One electron in LiH₄⁶⁺, with neighbouring nuclei 0.5 bohr apart

Nuclei of charges 3, 1, 1, 1 and 1 are fixed with the last four 0.5 bohr from the first, in tetrahedral directions. In atomic units and in the continuum, an electron has h = −∇²/2 − Σ Zₖ/rₖ. Bound its lowest level E.

Final and intermediate bounds are rounded outwards (lower ones down, upper ones up), with their coefficients and those of P rounded in the safe direction and distances between nuclei down. Gaps come from the printed bounds.

1. The united atom. With kinetic shares 3/7, 1/7, 1/7, 1/7, 1/7, h is an average of atoms of charge 7, so E ≥ −7²/2 = −24.5.

2. One function on each nucleus. With K = (κ² − ∇²)/2, each 1/rₖ is K/κ on e^(−κrₖ) and at most K/(2κ) on its K-orthogonal complement (Coulomb Sturmians). In K's inner product their normalized overlap is S = (1 + κd)e^(−κd) at distance d. So h's nth level is at least −κ²/2 if Σ Zₖ + λₙ ≤ 2κ, where λₙ is the nth largest eigenvalue of SₖₗZₗ.
At κ = 5.20, S is at most 0.2674 (d = 0.5) and 0.0752 (d = 0.5√(8/3)), and λ₁ is at most the largest row sum with the weights 1, 0.37, 0.37, 0.37, 0.37:
nucleus 1: 3 + 1.48·0.2674 ≤ 3.396
nuclei 2, 3, 4 and 5: 1 + (3·0.2674 + 1.11·0.0752)/0.37 ≤ 3.394
As 7 + 3.396 ≤ 2·5.20, E ≥ −5.20²/2 = −13.52.

3. Sharing between pairs of nuclei. Take a charge 3/4 from each end of 1–2, 1–3, 1–4, 1–5 and a charge 1/12 from each end of 2–3, 2–4, 2–5, 3–4, 3–5, 4–5, and share the kinetic energy in proportion to charge. That makes h an average of diatomics h′ with charges 7/2 and 7/2. Rounding a length down only lowers the lowest level of h′ (Lieb and Simon). Let R be a diatomic's length, and r₁ and r₂ the distances to its ends. Put ξ = (r₁ + r₂)/R, η = (r₂ − r₁)/R, x = η² and ψ = (ξ + c)^σ·e^(−pξ)P(x), with σ = 7R/(2p) − 1. Then h′ψ/ψ + 2p²/R² = (GP/P − f)/(2r₁r₂), where y = 1/(ξ + c),
f = σ[2pc + σ + 1 − 2(p(c² − 1) + cσ)y + (σ − 1)(c² − 1)y²] and GP = (1 − x)(p²P − 2P′ − 4xP″) + 4xP′.
By Barta's inequality, P > 0 and GP ≥ P·max f prove that h′ is at least −2p²/R². P comes from the power series, and a polynomial is nonnegative on [0, 1] if its coefficients' running sums are.
R = 0.5, p = 1.35: σ = 3.5/2.7 − 1 ≈ 0.29630, and c = 0.9 gives f ≤ 1.105 − 0.006y + 0.040y² ≤ 1.113 for 0 < y ≤ 1/1.9. P = 1 + 0.35x + 0.04x² has GP − 1.113P = 0.0095 + 0.045825x + 0.190505x² − 0.0729x³, with running sums 0.0095, 0.055325, 0.24583, 0.17293. So h′ ≥ −2·1.35²/0.5² ≥ −14.58.
R = 0.816, p = 1.96: σ = 5.712/3.92 − 1 ≈ 0.45714, and c = 0.9 gives f ≤ 2.279 − 0.035y + 0.048y² ≤ 2.279 for 0 < y ≤ 1/1.9. P = 1 + 0.78x + 0.17x² has GP − 2.279P = 0.0026 + 0.017228x + 0.669194x² − 0.653072x³, with running sums 0.0026, 0.019828, 0.689022, 0.03595. So h′ ≥ −2·1.96²/0.816² ≥ −11.54.
Hence E ≥ −(6/7)·14.58 − (1/7)·11.54 = −4951/350 ≥ −14.15.

4. A trial state. Put (2 + s)e^(−s) at nucleus 1, with s = 4.8r. Its kinetic energy is (7/26)·4.8², and its potential is 4.8·v(s), with v = 1/s − (1/s + 33/26 + 7s/13 + s²/13)e^(−2s).
Charge 3 at the centre: v = 19/26.
Charge 4 at distance 0.5: s = 2.4 and v ≥ 0.38851.
So E ≤ (7/26)·4.8² − 4.8·(3·(19/26) + 4·0.38851) ≤ −11.77.

Result: −13.52 ≤ E ≤ −11.77. Relative to the trial state's total binding, 11.77, the gaps are 108% (united atom), 14.9% (Sturmians) and 20.2% (pairs of nuclei). A Gaussian basis gives −11.83 (uncertified), 1.69 above the lower bound and 0.06 below the upper. The nuclei repel by 12/0.5 + 6/(0.5√(8/3)) ≥ 31.34, so the total is at least 17.82, above the −9/2 of separated nuclei.

Second case. Nuclei of charges 3, 1, 1, 1 and 1 are fixed with the last four 1.2 bohr from the first, in tetrahedral directions.

1. The united atom. As in the last case.

2. One function on each nucleus.
At κ = 5.01, S is at most 0.0172 (d = 1.2) and 0.0006 (d = 1.2√(8/3)), and λ₁ is at most the largest row sum with the weights 1, 0.026, 0.026, 0.026, 0.026:
nucleus 1: 3 + 0.104·0.0172 ≤ 3.002
nuclei 2, 3, 4 and 5: 1 + (3·0.0172 + 0.078·0.0006)/0.026 ≤ 2.987
As 7 + 3.002 ≤ 2·5.01, E ≥ −5.01²/2 ≥ −12.551.

3. A ball around each nucleus. For any vector field F, −∇² ≥ div F − F². Take F outward, of size Z(1 − x²) with x = r/a, in disjoint balls of radius a, and zero outside. In a ball that leaves the potential −W, with W ≤ Z²(1 − x²)²/2 + 2Zx/a + Σ Zₖ/(dₖ − ax), summed over the other nuclei at distances dₖ. That sum is convex, so it lies below its chord. The resulting quartic is convex for x ≥ 0.6, and below that x² − x⁴/2 ≥ 0.82x². Outside the balls the attraction is harmonic, so it peaks on a surface, where it's below W. Hence E ≥ −max W.
Nucleus 1, a = 0.66: the chord runs from 4/1.2 ≤ 3.334 to 4/0.54 ≤ 7.408, so
W ≤ 7.834 + 13.17x − 9x² + 9x⁴/2 ≤ max(7.834 + 0.6·13.17 − 0.36·7.38, 16.504) = 16.504.
Nuclei 2, 3, 4 and 5, a = 0.54: the chord runs from 3/1.2 + 3/1.959 ≤ 4.032 to 3/0.66 + 3/1.419 ≤ 6.660, so
W ≤ 4.532 + 6.332x − x² + x⁴/2 ≤ max(4.532 + 0.6·6.332 − 0.36·0.82, 10.364) = 10.364.
So E ≥ −16.504.

4. A trial state. Put e^(−s) at nucleus 1, with s = 3r. Its kinetic energy is (1/2)·3², and its potential is 3·v(s), with v = 1/s − (1/s + 1)e^(−2s).
Charge 3 at the centre: v = 1.
Charge 4 at distance 1.2: s = 3.6 and v ≥ 0.27682.
So E ≤ (1/2)·3² − 3·(3 + 4·0.27682) ≤ −7.821.

Result: −12.551 ≤ E ≤ −7.821. Relative to the trial state's total binding, 7.821, the gaps are 213% (united atom), 60.5% (Sturmians) and 111% (balls). The nuclei repel by 12/1.2 + 6/(1.2√(8/3)) ≥ 13.061, so the total is at least 0.51, above the −9/2 of separated nuclei.

Third case. Nuclei of charges 3, 1, 1, 1 and 1 are fixed with the last four 2 bohr from the first, in tetrahedral directions.

1. The united atom. As in the last case.

2. A ball around each nucleus.
Nucleus 1, a = 1.1: the chord runs from 4/2 = 2 to 4/0.9 ≤ 4.445, so
W ≤ 6.5 + 7.900x − 9x² + 9x⁴/2 ≤ max(6.5 + 7.900²/(4·7.38), 9.9) = 9.9.
Nuclei 2, 3, 4 and 5, a = 0.9: the chord runs from 3/2 + 3/3.265 ≤ 2.419 to 3/1.1 + 3/2.365 ≤ 3.996, so
W ≤ 2.919 + 3.800x − x² + x⁴/2 ≤ max(2.919 + 0.6·3.800 − 0.36·0.82, 6.219) = 6.219.
So E ≥ −9.9.

3. A trial state. Put e^(−s) at nucleus 1, with s = 3r. Its kinetic energy is (1/2)·3², and its potential is 3·v(s), with v = 1/s − (1/s + 1)e^(−2s).
Charge 3 at the centre: v = 1.
Charge 4 at distance 2: s = 6 and v ≥ 0.16665.
So E ≤ (1/2)·3² − 3·(3 + 4·0.16665) ≤ −6.499.

Result: −9.9 ≤ E ≤ −6.499. Relative to the trial state's total binding, 6.499, the gaps are 277% (united atom) and 52.3% (balls). The nuclei repel by 12/2 + 6/(2√(8/3)) ≥ 7.837, so the total is at least −2.063, above the −9/2 of separated nuclei.